Do 4pσ and 4fφ cross in LiH³⁺?

An electron in ℝ³ has H = −½Δ − 3/r_A − 1/r_B in atomic units, with A and B fixed R apart. In ξ = (r_A+r_B)/R and η = (r_B−r_A)/R, the level 4pσ has axial angular momentum m = 0, 2 nodes in ξ and one node in η, and 4fφ has m = 3, no node in ξ and no node in η (the names are those of the united atom). Are their energies E(R) ever equal?

Bounds are rounded outwards (lower ones down, upper ones up). The column "apart by at least" and the percentage come from the printed bounds.

4pσ starts from charge 4's 4p as −1/2 − (1/10)R². 3sσ and 4pσ never cross, so at large R they end at −1/2 (n = 3 on A) and −9/32 (n = 4 on A), 4pσ with parabolic numbers n₁ = 2, n₂ = 1. There it is about −9/32 − 1/R + 2/R².
4fφ starts from charge 4's 4f as −1/2 + (1/168)R². At large R, 4fφ becomes A's n = 4 parabolic state with n₁ = 0, n₂ = 0, at −9/32. There it is about −9/32 − 1/R.
These series put 4pσ lower at small R and 4fφ lower at large R.

With E = −2p²/R², 2r_Ar_B(H−E) is the sum of X = −∂(ξ²−1)∂ + m²/(ξ²−1) + p²(ξ²−1) − 4Rξ on ξ > 1 and Y = −∂(1−η²)∂ + m²/(1−η²) + p²(1−η²) − 2Rη on |η| < 1. 4pσ pairs X's third eigenvalue α with Y's second β, and 4fφ the lowest with the lowest. As α + β grows with p and vanishes at the level, a level is above a trial energy exactly when its α + β > 0 there. On Laguerre and Legendre series, X and Y are diagonal plus a sum of squares. Dropping the squares beyond a cut gives exact floors under α and β, and zeroing the coefficients beyond it gives ceilings.
At R = 2 and p = 0.985, 4pσ has α ≤ −3.31 and β ≤ 3.22, so α + β ≤ −0.09; 4fφ has α ≥ −12.5 and β ≥ 12.6, so α + β ≥ 0.1. So 4pσ < −2(0.985/2)² < 4fφ.
At R = 3 and p = 1.44, 4pσ has α ≥ −3.81 and β ≥ 4.03, so α + β ≥ 0.22; 4fφ has α ≤ −13.39 and β ≤ 13.32, so α + β ≤ −0.07. So 4fφ < −2(1.44/3)² < 4pσ.
Hence they cross between 2 and 3. At 3, cuts at N Laguerre and L Legendre terms give:
N | L | 4fφ | 4pσ | apart by at least | time
4 | 3 | [−0.467, −0.462] | [−0.493, −0.442] | overlap | 10 ms
4 | 5 | [−0.4628, −0.4627] | [−0.4560, −0.4542] | 0.0067 | 9 ms
4 | 7 | [−0.46279, −0.46278] | [−0.45444, −0.45430] | 0.00834 | 10 ms

Bisecting [2, 3], with cuts that enclose each level to 1/30 of their difference before rounding:
R | 4pσ | 4fφ | lower | N, L (each the larger of the two levels')
2.5 | [−0.4706, −0.4705] | [−0.4718, −0.4717] | 4fφ | 5, 6
2.2 | [−0.4815, −0.4814] | [−0.4771, −0.4769] | 4pσ | 4, 6
2.4 | [−0.47409, −0.47408] | [−0.47353, −0.47351] | 4pσ | 5, 7
2.45 | [−0.47231, −0.47229] | [−0.47265, −0.47263] | 4fφ | 5, 7
2.42 | [−0.47337, −0.47336] | [−0.47318, −0.47317] | 4pσ | 5, 7
2.44 | [−0.47266, −0.47265] | [−0.47282, −0.47281] | 4fφ | 5, 7
2.43 | [−0.473010, −0.473008] | [−0.472995, −0.472994] | 4pσ | 6, 8
2.435 | [−0.472833, −0.472829] | [−0.472908, −0.472906] | 4fφ | 5, 7
A crossing lies in [2.43, 2.435], a range of 0.21%. The product RE falls as R grows, by the virial theorem, so the energy there is between 2.435×(−0.47284)/2.43 ≥ −0.4739 and 2.43×(−0.473)/2.435 ≤ −0.4720, using long cuts for 4pσ's floor at 2.435 and its ceiling at 2.43.

There, uncertified, 4pσ has kinetic energy 0.386, ⟨ξ⟩ = 2.62 and ⟨η⟩ = −0.05 in its eigenfunctions of X and Y, and 4fφ has 0.430, 3.41 and 0.14, so the slopes differ by 0.044/2.43 ≈ 0.018.

Since RE falls, on a stretch [x, y] the difference 4pσ − 4fφ is at least (y × 4pσ's floor at y − x × 4fφ's ceiling at x)/y:
on [5.75, 6], (5.75×0.417 − 6×0.396)/6 ≥ 0.00362;
on [5.51, 5.75], (5.51×0.42 − 5.75×0.4)/5.75 ≥ 0.00246;
on [5.28, 5.51], (5.28×0.424 − 5.51×0.403)/5.51 ≥ 0.00330;
on [5.06, 5.28], (5.06×0.427 − 5.28×0.406)/5.28 ≥ 0.00320;
on [4.85, 5.06], (4.85×0.43 − 5.06×0.41)/5.06 ≥ 0.00215;
on [4.66, 4.85], (4.66×0.433 − 4.85×0.413)/4.85 ≥ 0.00303;
on [4.48, 4.66], (4.48×0.436 − 4.66×0.417)/4.66 ≥ 0.00215;
on [3, 3.024], (3×0.4627 − 3.024×0.4537)/3.024 ≥ 0.00532.
With 14 more such stretches, not shown, that excludes a crossing from 3 to 6.